Handy–Bessis bounds for the potential x³ − x² + 3x on x > 0

A particle is held in x > 0 by a hard wall, where ψ = 0. It has H = p² + V, with V = x³ − x² + 3x and ħ = 2m = 1. Bound the lowest level, E₀.

Bounds, including derived ones, are rounded outwards (lower ones down, upper ones up). Unless stated otherwise, widths come from the printed numbers.

The lowest state has no node, so μₜ = ∫xᵗψ dx are the moments of a positive measure. For a test function h, (H − E)h = R with
  R = −h″ + (x³ − x² + 3x − E)h.
At E = E₀, ∫Rψ dx = −σh(0), where σ = |ψ′| at x = 0. Taking h = xᵗ gives
  μₜ₊₃ − μₜ₊₂ + 3μₜ₊₁ − Eμₜ − t(t − 1)μₜ₋₂ + σδₜ₀ = 0
With μ₀ = 1, in terms of E, μ₁, μ₂ and μ₃,
  σ = E − 3μ₁ + μ₂ − μ₃
  μ₄ = Eμ₁ − 3μ₂ + μ₃
  μ₅ = 2 + Eμ₁ − 3μ₂ + Eμ₂ − 2μ₃
  μ₆ = 2 + 6μ₁ − 2Eμ₁ + 6μ₂ + Eμ₂ − 5μ₃ + Eμ₃

Their Hankel matrix must be positive, also when weighted by x. For instance,
  μ₂μ₄ − μ₃² = Eμ₁μ₂ − 3μ₂² + μ₂μ₃ − μ₃² ≥ 0
  μ₃μ₅ − μ₄² = 2μ₃ − E²μ₁² + 6Eμ₁μ₂ − Eμ₁μ₃ − 9μ₂² + 3μ₂μ₃ + Eμ₂μ₃ − 3μ₃² ≥ 0
Where that fails, some h has R > 0 and is not negative at a wall, which the integral above forbids at E₀. At E = 4.2,
  h = x³ − 5x² + 6.5x + 0.1
  h″ = 6x − 10
  R = x⁶ − 6x⁵ + 14.5x⁴ − 25.6x³ + 40.4x² − 33x + 9.58
R is positive for x > 0, with minimum 0.083 at x ≈ 0.715. As h > 0 too, the local energy E + R/h exceeds E, and E₀ > 4.2 (Barta).
At E = 5.7,
  h = x⁵ − 6x⁴ + 10.8x³ − 1.6x² − 8x + 0.1
  h″ = 20x³ − 72x² + 64.8x − 3.2
  R = x⁸ − 7x⁷ + 19.8x⁶ − 36.1x⁵ + 60.2x⁴ − 78.26x³ + 57.02x² − 18.9x + 2.63
R is positive for x > 0, with minimum 0.16 at x ≈ 1.23. Here h(0) = 0.1, and h changes sign at x ≈ 0.0125 and 1.97. Kept only where h < 0, so that hR < 0, the test function is a trial state of energy below E, so E₀ < 5.7.
The table has the best bounds found as more moments are used, each with an exactly checked h. Diagonalization guides the search for E. The interval's width is relative to the first excitation energy, E₁ − E₀ ≈ 6.09.

moments up to | matrix size | E₀ | width | seconds
x⁴ | 3 | ≥ −0.1 | — | 0.04
x⁶ | 4 | ≥ 4.5 | — | 0.04
x⁸ | 5 | [4.5, 5.55] | 0.17 | 0.05
x¹⁰ | 6 | [5.17, 5.39] | 0.036 | 0.06
x¹² | 7 | [5.226, 5.254] | 0.0046 | 0.08
x¹⁴ | 8 | [5.2391, 5.2435] | 7.2×10⁻⁴ | 0.09
x¹⁶ | 9 | [5.24111, 5.24178] | 1.1×10⁻⁴ | 0.1
x²⁰ | 11 | [5.2413360, 5.241359] | 3.8×10⁻⁶ | 0.2
x²⁴ | 13 | [5.24133893, 5.24133950] | 9.4×10⁻⁸ | 0.2

With moments up to x¹⁰: leaving out the matrix weighted by x changes the unrounded width by less than 3%. Any positive factor may multiply both the measure and the test function, which changes the recursion. With moments up to x¹⁰, and factors scaled to the diagonalized state's size:

factor | E₀ | width
exp(−0.7x) | [5.200, 5.31] | 0.018
exp(−2x) | [5.199, 5.30] | 0.017
exp(−4x) | [5.10, 5.263] | 0.027
exp(−0.3x²) | [5.229, 5.250] | 0.0034
exp(−0.8x²) | [5.2384, 5.2435] | 8.4×10⁻⁴
exp(−2x²) | [−530.2, 5.68] | 88

With the factor exp(−0.8x²),
  R = −h″ + 3.2xh′ + (x³ − 3.56x² + 3x + 1.6 − E)h
  μₜ₊₃ − 3.56μₜ₊₂ + 3μₜ₊₁ + [1.6(2t + 1) − E]μₜ − t(t − 1)μₜ₋₂ + σδₜ₀ = 0
At E = 5.17,
  h = x³ − 0.7x² + 8x + 0.01
  h′ = 3x² − 1.4x + 8
  h″ = 6x − 1.4
  R = x⁶ − 4.26x⁵ + 13.492x⁴ − 24.54x³ + 21.9834x² − 8.93x + 1.3643
R is positive for x > 0, with minimum 0.043 at x ≈ 0.427. Also h > 0, so E₀ > 5.17.
At E = 5.26,
  h = x⁵ − 2.9x⁴ + 0.5x³ − 0.2x² − 27.4x + 0.01
  h′ = 5x⁴ − 11.6x³ + 1.5x² − 0.4x − 27.4
  h″ = 20x³ − 34.8x² + 3x − 0.4
  R = x⁸ − 6.46x⁷ + 13.824x⁶ + 1.66x⁵ − 51.694x⁴ + 79.924x³ − 47.9836x² + 9.634x + 0.3634
R is positive for x > 0, with minimum 0.023 at x ≈ 0.665. Here h(0) = 0.01, and h changes sign at x ≈ 3.65×10⁻⁴ and 3.44, so E₀ < 5.26.

moments up to | E₀ with this factor | width | seconds
x⁴ | ≥ 1.5 | — | 0.2
x⁶ | [5.193, 5.64] | 0.073 | 0.04
x⁸ | [5.203, 5.255] | 0.0085 | 0.05
x¹⁰ | [5.2384, 5.2435] | 8.4×10⁻⁴ | 0.06
x¹² | [5.24111, 5.24140] | 4.8×10⁻⁵ | 0.07
x¹⁴ | [5.241323, 5.2413403] | 2.8×10⁻⁶ | 0.09
x¹⁶ | [5.24133871, 5.2413403] | 2.6×10⁻⁷ | 0.1

Together, these bounds put E₀ in [5.24133893, 5.24133950].

Let E* be the lowest level for V = x³ − x² + 1.5x. With test functions exp(−0.8x²) h,
  R = −h″ + 3.2xh′ + (x³ − 3.56x² + 1.5x + 1.6 − E)h
  μₜ₊₃ − 3.56μₜ₊₂ + 1.5μₜ₊₁ + [1.6(2t + 1) − E]μₜ − t(t − 1)μₜ₋₂ + σδₜ₀ = 0
  σ = −1.6 + E − 1.5μ₁ + 3.56μ₂ − μ₃
  μ₄ = −4.8μ₁ + Eμ₁ − 1.5μ₂ + 3.56μ₃
  μ₅ = (2500 − 21360μ₁ + 4450Eμ₁ − 16675μ₂ + 1250Eμ₂ + 13967μ₃)/1250
At E = 3.75,
  h = x³ − 0.2x² + 3.7x + 0.01
  h′ = 3x² − 0.4x + 3.7
  h″ = 6x − 0.4
  R = x⁶ − 3.76x⁵ + 5.912x⁴ − 6.012x³ + 4.6644x² − 2.1x + 0.3785
R is positive for x > 0, with minimum 0.011 at x ≈ 0.485. Also h > 0, so E* > 3.75.
At E = 3.82,
  h = x⁵ − 3x⁴ − 2.7x³ − x² − 23.8x + 0.005
  h′ = 5x⁴ − 12x³ − 8.1x² − 2x − 23.8
  h″ = 20x³ − 36x² − 16.2x − 2
  R = x⁸ − 6.56x⁷ + 9.48x⁶ + 17.892x⁵ − 56.03x⁴ + 43.307x³ − 3.8978x² − 7.1165x + 1.9889
R is positive for x > 0, with minimum 0.022 at x ≈ 1.10. Here h(0) = 0.005, and h changes sign at x ≈ 2.10×10⁻⁴ and 4.07, so E* < 3.82.
Moments up to x¹⁶ put E* in [3.7953948, 3.79539651], and E* − E₀ in [−1.44594470, −1.44594242].